Ground-state bootstrap of a circuit of five Josephson junctions on three islands

Superconducting islands 1, 2 and 3 and the ground, 0, are joined by the junctions 1–0, 1–2, 1–3, 2–0 and 2–3 (flux phase π). A junction of the default area, 1, has capacitance C and Josephson energy 1, in units of e²/2C. A further capacitance C joins each of 1–0, 2–0 and 3–0. H = 4nᵀc⁻¹n + V, where c is the capacitance matrix in units of C, nⱼ = −i ∂/∂φⱼ counts Cooper pairs, with no cut-off, and
  V = −cos φ₁ − cos φ₂ − cos(φ₁ − φ₃) − cos(φ₁ − φ₂) + cos(φ₂ − φ₃).
Bound the ground energy E₀ on both sides.

Bounds, including derived ones, are rounded outwards (lower ones down, upper ones up). Gaps and growth factors come from the printed numbers.

Here c = [4, −1, −1; −1, 4, −1; −1, −1, 3], so the charging energy is (44n₁² + 32n₁n₂ + 40n₁n₃ + 44n₂² + 40n₂n₃ + 60n₃²)/35. The ground state is invariant under (φ₁, φ₂, φ₃) → (−φ₁, −φ₂, −φ₃) and (φ₁, φ₂, φ₃) → (φ₂, φ₁, φ₃ + π). For an angle θ, write i[H, θ] = 2κm with [θ, m] = i, and V′ = i[m, V]. The stationarity of m sin tθ is the recursion 2κt⟨m cos tθ m⟩ = ⟨V′ sin tθ⟩ − ½κt³⟨cos tθ⟩. For instance, at t = 1:
  θ = φ₁: κ = 44/35, m = (11n₁ + 4n₂ + 5n₃)/11, V′ = (11 sin φ₁ + 4 sin φ₂ + 6 sin(φ₁ − φ₃) + 7 sin(φ₁ − φ₂) + sin(φ₂ − φ₃))/11
    ⟨m cos θ m⟩ = (385 − 484⟨cos φ₁⟩ + 245⟨cos φ₂⟩ + 210⟨cos φ₃⟩ − 385⟨cos 2φ₁⟩ − 140⟨cos(φ₁ + φ₂)⟩ + 140⟨cos(φ₁ − φ₂)⟩ − 210⟨cos(2φ₁ − φ₃)⟩ − 245⟨cos(2φ₁ − φ₂)⟩ − 35⟨cos(φ₁ + φ₂ − φ₃)⟩ + 35⟨cos(φ₁ − φ₂ + φ₃)⟩)/1936
  θ = φ₁ − φ₃: κ = 64/35, m = 0.375n₁ − 0.0625n₂ − 0.625n₃, V′ = 0.375 sin φ₁ − 0.0625 sin φ₂ + sin(φ₁ − φ₃) + 0.4375 sin(φ₁ − φ₂) − 0.5625 sin(φ₂ − φ₃)
    ⟨m cos θ m⟩ = (560 + 210⟨cos φ₃⟩ − 1024⟨cos(φ₁ − φ₃)⟩ − 315⟨cos(φ₁ − φ₂)⟩ + 245⟨cos(φ₂ − φ₃)⟩ − 210⟨cos(2φ₁ − φ₃)⟩ + 35⟨cos(φ₁ + φ₂ − φ₃)⟩ − 35⟨cos(φ₁ − φ₂ − φ₃)⟩ − 560⟨cos(2φ₁ − 2φ₃)⟩ − 245⟨cos(2φ₁ − φ₂ − φ₃)⟩ + 315⟨cos(φ₁ + φ₂ − 2φ₃)⟩)/4096

For a real periodic F, H is the local energy ε = (H exp F)/exp F plus a positive form in the operators ∂ⱼ − ∂ⱼF. Take
  F = 0.46 cos φ₁ + 0.46 cos φ₂ + 0.3 cos(φ₁ − φ₃) + 0.32 cos(φ₁ − φ₂) − 0.3 cos(φ₂ − φ₃)
  ∂₁F = −0.46 sin φ₁ − 0.3 sin(φ₁ − φ₃) − 0.32 sin(φ₁ − φ₂)
  ∂₂F = −0.46 sin φ₂ + 0.32 sin(φ₁ − φ₂) + 0.3 sin(φ₂ − φ₃)
  ∂₃F = 0.3 sin(φ₁ − φ₃) − 0.3 sin(φ₂ − φ₃)
  ε = (−22422 − 23602 cos φ₁ − 23602 cos φ₂ + 5819 cos 2φ₁ + 4232 cos(φ₁ + φ₂) − 16390 cos(φ₁ − φ₃) − 21532 cos(φ₁ − φ₂) + 5819 cos 2φ₂ + 16390 cos(φ₂ − φ₃) + 4140 cos(2φ₁ − φ₃) + 5152 cos(2φ₁ − φ₂) − 690 cos(φ₁ − φ₂ + φ₃) + 690 cos(φ₁ − φ₂ − φ₃) + 5152 cos(φ₁ − 2φ₂) − 4140 cos(2φ₂ − φ₃) + 3600 cos(2φ₁ − 2φ₃) + 3360 cos(2φ₁ − φ₂ − φ₃) + 3584 cos(2φ₁ − 2φ₂) − 4050 cos(φ₁ + φ₂ − 2φ₃) − 3360 cos(φ₁ − 2φ₂ + φ₃) + 3600 cos(2φ₂ − 2φ₃))/43750
A sum of squares proves ε ≥ −1.61, so E₀ ≥ −1.61.

At level L, an operator O combines products of up to L of V's exponentials, and of up to L − 1 with one nⱼ. Every state has ⟨O†O⟩ ≥ 0, and the ground state is stationary and has ⟨O†[H, O]⟩ ≥ 0 too. The least and greatest ⟨H⟩ that they allow bound E₀, by exactly checked semidefinite duals. The gap is from the lower bound to the best trial energy, relative to the energy gained from V, −E₀ ≈ 1.31.

L | operators | lower, from ⟨O†O⟩ alone | lower | upper | gap | seconds
1 | 14 | −1.64 | −1.50 | none | 0.14 | 0.2
2 | 78 | −1.339 | −1.3157 | −0.29 | 0.0031 | 3

Trial states give E₀ ≤ −1.03 (a product state) and E₀ ≤ −1.3117 (all |nⱼ| ≤ 9). The bootstrap's upper bound can't pass about −0.98, the ground energy with n shifted by (0.5, 0.5, 0.5), whose commutators are the same. With constraints left out at level 2:

restriction | lower | distance from the best trial energy grows by
no exponential multiplies an nⱼ | −1.363 | ×13
only multiples of one term's angle | −1.327 | ×3.8
⟨O†[H, O]⟩ ≥ 0 only at level 1, stationarity kept | −1.338 | ×6.6
no product of two exponentials | −1.353 | ×10
no new operator uses φ₁ − φ₂ | −1.331 | ×4.8

The constraints bound other means too. The last two columns are uncertified.

mean of | certified at level 2, with ⟨H⟩ ≤ the trial energy | an optimum of ⟨O†O⟩ ≥ 0 at level 1 | product state
cos φ₁ | [0.619, 0.654] | 0.65 | 0.68
cos(φ₁ − φ₂) | [0.520, 0.570] | 0.53 | 0.46
cos(φ₁ − φ₃) | [0.124, 0.147] | 0.22 | 0 within 10⁻⁴
n₁² | [0.322, 0.363] | 0.26 | 0.31
n₁n₂ | [−0.136, −0.109] | −0.083 | 0 within 10⁻⁴
n₃² | [0.039, 0.053] | 0.063 | 0 within 10⁻⁴

O = 0.7 sin φ₁ − 0.7 sin φ₂ − sin(φ₁ − φ₃) + 0.5 sin(φ₁ − φ₂) − sin(φ₂ − φ₃) has zero mean, ⟨O[H, O]⟩ ≤ 3.492 and ⟨O²⟩ ≥ 2.845, so E₁ − E₀ ≤ 1.228 (diagonalization gives 1.026). With a flux phase of 0 on junction 2–3 instead, level 2 and a trial state put E₀ in [−1.9742, −1.9645], lower by at least 0.648. Second-order perturbation theory gives −1.655, which is provably too low. The harmonic approximation min V + ½Σω, with min V ≈ −3.330 and ω ≈ 1.27, 1.87, 2.13, gives −0.695, which is provably too high.